The order of the levels of a stretched-exponential well

In the continuum in three dimensions, H = −∇² + V(r) (ħ = 1, mass ½), with V(r) = −5e^(−√r). A level's label starts with its number of radial nodes plus one. In what order do the lowest levels come, and how short a proof does each step have?

Bounds are rounded outwards (lower ones down, upper ones up), and each staircase's heights away from the curve that it bounds, sometimes with an extra margin. Gaps between levels come from the printed numbers.

At a fixed energy ε, the reduced radial function obeys w″ = Qw, with Q = ℓ(ℓ + 1)/r² + (V − ε). By Sturm's theorem its zeros count the sector's levels below ε, and raising Q can only remove zeros. So a staircase above Q can prove that one level is below ε, and a staircase below Q that the next is above. The table lists consecutive levels from a validated integration, with the running number of states, not counting spin. It then gives the gap to the next level, between the middles of their intervals and relative to the lower one's binding energy, a separating ε, and the fewest steps found for the two staircases, with at most 60 each and round radii.

level | E between | states | gap | ε | steps
1s | −0.8686 and −0.8685 | 1 | 54% | −0.6 | 5 + 2
1p | −0.3988 and −0.3987 | 4 | 26% | −0.35 | 14 + 17
2s | −0.2951 and −0.2950 | 5 | 43% | −0.21 | 9 + 5
1d | −0.1695 and −0.1694 | 10 | 19% | −0.15 | 16 + 33
2p | −0.1369 and −0.1368 | 13 | 28% | −0.12 | 29 + 30
3s | −0.09892 and −0.09891 | 14 | 47% | −0.07 | 17 + 5
1f | −0.05248 and −0.05247 | 21 | 8.6% | – | none found
2d | −0.04798 and −0.04797 | 26 | 20% | – | none found
3p | −0.03861 and −0.03860 | 29 | – | – | –

Two of these pairs of staircases are written out below. On a step of height ±k², let a be k times its length. Then y = w′/w becomes k(y + k tanh a)/(k + y tanh a) for +k², and k(y − k tan a)/(k + y tan a) for −k². w starts at zero, and the last step adds a zero if it's entered with y < −k. A wall is an infinitely high step, which starts w at zero or ends the count. Each row gives the radius where a step ends, its height (proved in interval arithmetic), a, the new y and the zeros so far. The proof itself uses unrounded a and y.

For 1p < −0.35, Q = 2/r² + 0.35 − 5e^(−√r), and a staircase above Q must give at least one zero:
r | height | a | y | zeros
0.39 | wall | – | ∞ | 0
0.73 | 10.822 | 1.118 | 4.076 | 0
1.05 | 1.976 | 0.4498 | 2.100 | 0
1.4 | 0.37 | 0.2129 | 1.292 | 0
1.75 | −0.161 | 0.1404 | 0.8489 | 0
2.85 | −0.328 | 0.6300 | 0.2073 | 0
3.4 | −0.267 | 0.2842 | 0.05047 | 0
3.9 | −0.212 | 0.2302 | −0.05600 | 0
4.5 | −0.15 | 0.2324 | −0.1529 | 0
5.2 | −0.087 | 0.2065 | −0.2408 | 0
6 | −0.026 | 0.1290 | −0.3246 | 0
7.2 | 0.047 | 0.2602 | −0.4353 | 0
10 | 0.159 | 1.116 | −0.9505 | 0
∞ | 0.351 | – | k ≈ 0.5925 | 1

For 2s > −0.35, Q = 0.35 − 5e^(−√r), and a staircase below Q must give at most one zero:
r | height | a | y | zeros
0.22 | −4.66 | 0.4749 | 4.198 | 0
0.47 | −2.78 | 0.4168 | 1.636 | 0
0.73 | −2.17 | 0.3830 | 0.7203 | 0
0.99 | −1.78 | 0.3469 | 0.1991 | 0
1.25 | −1.5 | 0.3184 | −0.1942 | 0
1.55 | −1.29 | 0.3407 | −0.6355 | 0
2.85 | −1.09 | 1.357 | 3.016 | 1
3.5 | −0.58 | 0.4950 | 0.8302 | 1
4 | −0.43 | 0.3279 | 0.4244 | 1
4.5 | −0.33 | 0.2872 | 0.2091 | 1
5 | −0.25 | 0.2500 | 0.07354 | 1
5.6 | −0.19 | 0.2615 | −0.04127 | 1
6.3 | −0.12 | 0.2425 | −0.1308 | 1
7.4 | −0.06 | 0.2694 | −0.2328 | 1
8.6 | 0.02 | 0.1697 | −0.2890 | 1
11.5 | 0.08 | 0.8202 | −0.3160 | 1
∞ | 0.18 | – | k ≈ 0.4243 | 1

For 3s < −0.07, Q = 0.07 − 5e^(−√r), and a staircase above Q must give at least three zeros:
r | height | a | y | zeros
0.83 | −1.94 | 1.156 | 0.6132 | 0
1.2 | −1.6 | 0.4680 | −0.02100 | 0
1.6 | −1.34 | 0.4630 | −0.6044 | 0
2.15 | −1.08 | 0.5716 | −2.033 | 0
4.2 | −0.57 | 1.548 | 0.3003 | 1
5 | −0.46 | 0.5426 | −0.08573 | 1
5.9 | −0.37 | 0.5474 | −0.4994 | 1
6.9 | −0.29 | 0.5385 | −1.841 | 1
10 | −0.14 | 1.160 | 0.2623 | 2
11 | −0.11 | 0.3317 | 0.1164 | 2
12 | −0.08 | 0.2828 | 0.03050 | 2
13 | −0.06 | 0.2449 | −0.02980 | 2
14.5 | −0.04 | 0.3000 | −0.09609 | 2
16 | −0.02 | 0.2121 | −0.1482 | 2
19.5 | 0.01 | 0.3500 | −0.2286 | 2
30 | 0.05 | 2.348 | 2.329 | 3
∞ | 0.08 | – | k ≈ 0.2828 | 3

For 1f > −0.07, Q = 12/r² + 0.07 − 5e^(−√r), and a staircase below Q must give no zeros:
r | height | a | y | zeros
3.7 | 0.2161 | 1.720 | 0.4957 | 0
10.5 | −0.0403 | 1.365 | −0.03635 | 0
13.5 | −0.017 | 0.3912 | −0.1018 | 0
20.5 | 0.0089 | 0.6604 | −0.1258 | 0
∞ | 0.0445 | – | k ≈ 0.2110 | 0